Ising model on the triangular bilayer, with J₁, J₁′, J₂ and J₃

The infinite triangular bilayer consists of the integer points (x, y, z) with z = 0 or 1, with metric R² = x² + xy + y² + z². Each site has a spin σ = ±1, and H = Σ J σᵢσⱼ, counting each pair once, with couplings labelled by symmetry class.

class | R² | example | pairs per site
1 | 1 | (0,0,0) to (1,0,0), Δz = 0 | 3
1′ | 1 | (0,0,0) to (0,0,1), Δz = ±1 | 1/2
2 | 2 | (0,0,0) to (1,0,1) | 3
3 | 3 | (0,0,0) to (1,1,0) | 3

Bound the ground-state energy per site, E₀, for (J₁, J₁′, J₂, J₃) = (3, 1, 1, −1), (1, 1, −1, 1), (5, −5, 2, −1), (4, 1, −4, −3) and (10, 7, 4, 1).

With spatial averages C = ⟨σᵢσⱼ⟩, the energy per site is E = 3J₁C₁ + (1/2)J₁′C₁′ + 3J₂C₂ + 3J₃C₃. An inequality that holds in every state of a small cluster can be averaged over all the cluster's symmetry images. That makes it a linear constraint on these moments in any configuration, periodic or not. Below, a, b, c, … are the values on a cluster's sites, in order, and brackets give the classes of their pairs. Each step adds a constraint that the last optimum violates, and minimizes E again. The steps were picked from a wider search, with the final certificate known.

For (3, 1, 1, −1), E = 9C₁ + (1/2)C₁′ + 3C₂ − 3C₃. Term by term, E ≥ −31/2 at the moments (C₁, C₁′, C₂, C₃) = (−1, −1, −1, 1).
On the equilateral triangle a (0,0,0), b (1,0,0), c (0,1,0) [all pairs in class 1], ⟨(a+b+c)²⟩ = 3 + 6C₁ ≥ 1, as the sum is odd, so L₁ = 1 + 3C₁ ≥ 0. It was −2 at the last optimum; now linear programming gives E ≥ −19/2 at (−1/3, −1, −1, 1).
On the triangle a (0,0,0), b (0,1,0), c (1,0,1) [ab in class 1; ac, bc in 2], (a+b+c)² ≥ 1 gives L₂ = 1 + C₁ + 2C₂ ≥ 0. It was −4/3; now E ≥ −15/2 at (−1/3, −1, −1/3, 1).
On (0,0,0), (1,0,0), (0,0,1) [ab in 1; ac in 1′; bc in 2], (a+b+c)² ≥ 1 gives L₃ = 1 + C₁ + C₁′ + C₂ ≥ 0. It was −2/3; now E ≥ −43/6 at (−1/3, −1/3, −1/3, 1).
On a (0,0,0), b (1,0,0), c (0,1,0), d (0,0,1), e (1,0,1) [ab, ac, bc, de in 1; ad, be in 1′; ae, bd, cd, ce in 2], ⟨(a+b+c+d+e)²⟩ = 5 + 8C₁ + 4C₁′ + 8C₂ ≥ 1, so L₄ = 1 + 2C₁ + C₁′ + 2C₂ ≥ 0. It was −2/3; now E ≥ −41/6 at (−1/3, 1/3, −1/3, 1).
The certificate is E + 41/6 = (7/3)L₁ + L₂ + (1/2)L₄ + 3(1 − C₃), in which no term is negative. From above, a search of periodic cells suggests σ = −1 only at (0,0,0), (0,0,1), (0,1,1), with periods (1,1,0), (−1,2,0) (6-site cell). Per cell 12 of 18, 1 of 3, 12 of 18 and 0 of 18 pairs are antiparallel, which matches the optimum, so E₀ = −41/6.
Relative to the ordering energy (a uniformly random configuration’s energy minus this one’s), 41/6, the gap went 127%, 39%, 9.8%, 4.9%, 0, and dropping one constraint reopens it to 68% (L₁), 9.8% (L₂) or 4.9% (L₄). For general couplings the multipliers are (6J₁ − J₁′ − 3J₂)/6 on L₁, (3J₂ − J₁′)/2 on L₂, J₁′/2 on L₄ and −3J₃ on (1 − C₃). Varying J₂ alone, the proof holds for 1/3 ≤ J₂ ≤ 17/3. Below 1/3 the structure is beaten by σ = −1 only at (0,0,0), (1,0,1), (0,1,1), with periods (1,1,0), (−1,2,0) (6-site cell), with moments (−1/3, −1, 1/3, 1). Above 17/3 it is beaten by σ = −1 only where z ≡ 1 mod 2 (2-site cell), with moments (1, −1, −1, 1).

For (1, 1, −1, 1), E = 3C₁ + (1/2)C₁′ − 3C₂ + 3C₃. With L₁ to L₄, E ≥ −15/2 at (−1/3, −1, 1, −1).
On the sites of L₂, (a+b−c)² ≥ 1 gives L₅ = 1 + C₁ − 2C₂ ≥ 0. It was −4/3; now E ≥ −11/2 at (−1/3, −1, 1/3, −1).
On (2,0,0), (0,1,0), (1,2,0) [all pairs in class 3], (a+b+c)² ≥ 1 gives L₆ = 1 + 3C₃ ≥ 0. It was −2; now E ≥ −7/2 at (−1/3, −1, 1/3, −1/3).
The certificate is E + 7/2 = (1/2)L₁ + (3/2)L₅ + L₆ + (1/2)(1 + C₁′). Take σ = −1 only where y + z ≡ 0 mod 2 (4-site cell). Per cell 8 of 12, 2 of 2, 4 of 12 and 8 of 12 pairs are antiparallel, which matches the optimum, so E₀ = −7/2.
Relative to the ordering energy, 7/2, the gap went 114%, 57%, 0, and dropping one constraint reopens it to 57% (L₅) or 57% (L₆). Dropping just L₁ costs nothing. As C₂ = 1/3 + (1/6)L₁ − (1/2)L₅, any configuration within ε of E₀ has 1/3 − (1/3)ε ≤ C₂ ≤ 1/3 + (1/3)ε.

For (5, −5, 2, −1), E = 15C₁ − (5/2)C₁′ + 6C₂ − 3C₃. With L₁ to L₆, E ≥ −25/2 at (−1/3, 1, −1/3, 1).
The certificate is E + 25/2 = 4L₁ + 3L₂ + (5/2)(1 − C₁′) + 3(1 − C₃). Take σ = −1 only where x − y ≡ 0 mod 3 (6-site cell). Per cell 12 of 18, 0 of 3, 12 of 18 and 0 of 18 pairs are antiparallel, which matches the optimum, so E₀ = −25/2.
Relative to the ordering energy, 25/2, dropping one constraint reopens the gap to 64% (L₁) or 16% (L₂). The simpler choice of σ = −1 only where y ≡ 0 mod 2 (4-site cell) has moments (−1/3, 1, −1/3, −1/3), so the certificate's nonzero term is 1 − C₃ = 4/3, and it lies 3·(4/3) = 4 above the lower bound.

For (4, 1, −4, −3), E = 12C₁ + (1/2)C₁′ − 12C₂ − 9C₃. With L₁ to L₆, E ≥ −35/2 at (−1/3, −1, 1/3, 1).
The certificate is E + 35/2 = 2L₁ + 6L₅ + (1/2)(1 + C₁′) + 9(1 − C₃). Take σ = −1 only at (0,0,0), (1,0,1), (0,1,1), with periods (1,1,0), (−1,2,0) (6-site cell). Per cell 12 of 18, 3 of 3, 6 of 18 and 0 of 18 pairs are antiparallel, which matches the optimum, so E₀ = −35/2.
Relative to the ordering energy, 35/2, dropping one constraint reopens the gap to 17% (L₁) or 46% (L₅). For general couplings the multipliers are (2J₁ + J₂)/2 on L₁, −3J₂/2 on L₅, J₁′/2 on (1 + C₁′) and −3J₃ on (1 − C₃). Varying J₃ alone, the proof holds for J₃ ≤ 0. Above 0 the structure is beaten by σ = −1 only where y + z ≡ 0 mod 2 (4-site cell), with moments (−1/3, −1, 1/3, −1/3).

For (10, 7, 4, 1), E = 30C₁ + (7/2)C₁′ + 12C₂ + 3C₃. With L₁ to L₆, E ≥ −83/6 at (−1/3, 1/3, −1/3, −1/3).
On a (0,0,0), b (1,0,0), c (0,1,0), d (1,1,0), e (1,0,1) [ab, ac, bc, bd, cd in 1; be in 1′; ae, ce, de in 2; ad in 3], ⟨(a+b+c+d+e)²⟩ = 5 + 10C₁ + 2C₁′ + 6C₂ + 2C₃ ≥ 1, so L₇ = 2 + 5C₁ + C₁′ + 3C₂ + C₃ ≥ 0. It was −2/3; now E ≥ −71/6 at (−1/3, 1/3, −1/3, 1/3).
On a (1,−1,0), b (0,0,0), c (1,0,0), d (2,0,0), e (0,1,0), f (2,−1,1), g (0,0,1), k (1,0,1), l (0,1,1), m (1,1,1), add these lines, whose means follow the arrows:
  8(be + ce + gk + gl) + 6(bc + kl) + 5(ac + km) + 4(ab + lm) + 3(cd + fk) → 68C₁
  8ck + 6(bg + el) → 20C₁′
  8(cg + eg + ek) + 6(bk + bl + cl) + 5(ak + cm) + 4(ag + em) + 3(cf + dk) + 2(af + df + dm) → 72C₂
  4(ae + gm) + 2(ad + de + fg + fm) → 16C₃
  2(al + bm) − 2(bf + dl) → 0, in a further class 4′, with R² = 4
Over 2¹⁰ states the least sum is −32, so L₈ = 8 + 17C₁ + 5C₁′ + 18C₂ + 4C₃ ≥ 0. It was −2/3; now E ≥ −23/2 at (−1/3, 0, −1/6, 1/6).
The certificate is E + 23/2 = (11/2)L₁ + L₇ + (1/2)L₈. Take σ = −1 only where y ≡ 0 mod 2 (4-site cell). Per cell 8 of 12, 0 of 2, 8 of 12 and 8 of 12 pairs are antiparallel, and the moments are (−1/3, 1, −1/3, −1/3), so E₀ = −23/2.
Relative to the ordering energy, 23/2, the gap went 20%, 2.9%, 0, and dropping one constraint reopens it to 56% (L₁), 2.2% (L₇) or 2.9% (L₈). The simpler choice of σ = −1 only where z ≡ 1 mod 2 (2-site cell) has moments (1, −1, −1, 1), so the certificate's nonzero terms are L₁ = 4, L₇ = 4 and L₈ = 6, and it lies (11/2)·4 + 4 + (1/2)·6 = 29 above the lower bound.

The searches whose results were kept took 0.7 s.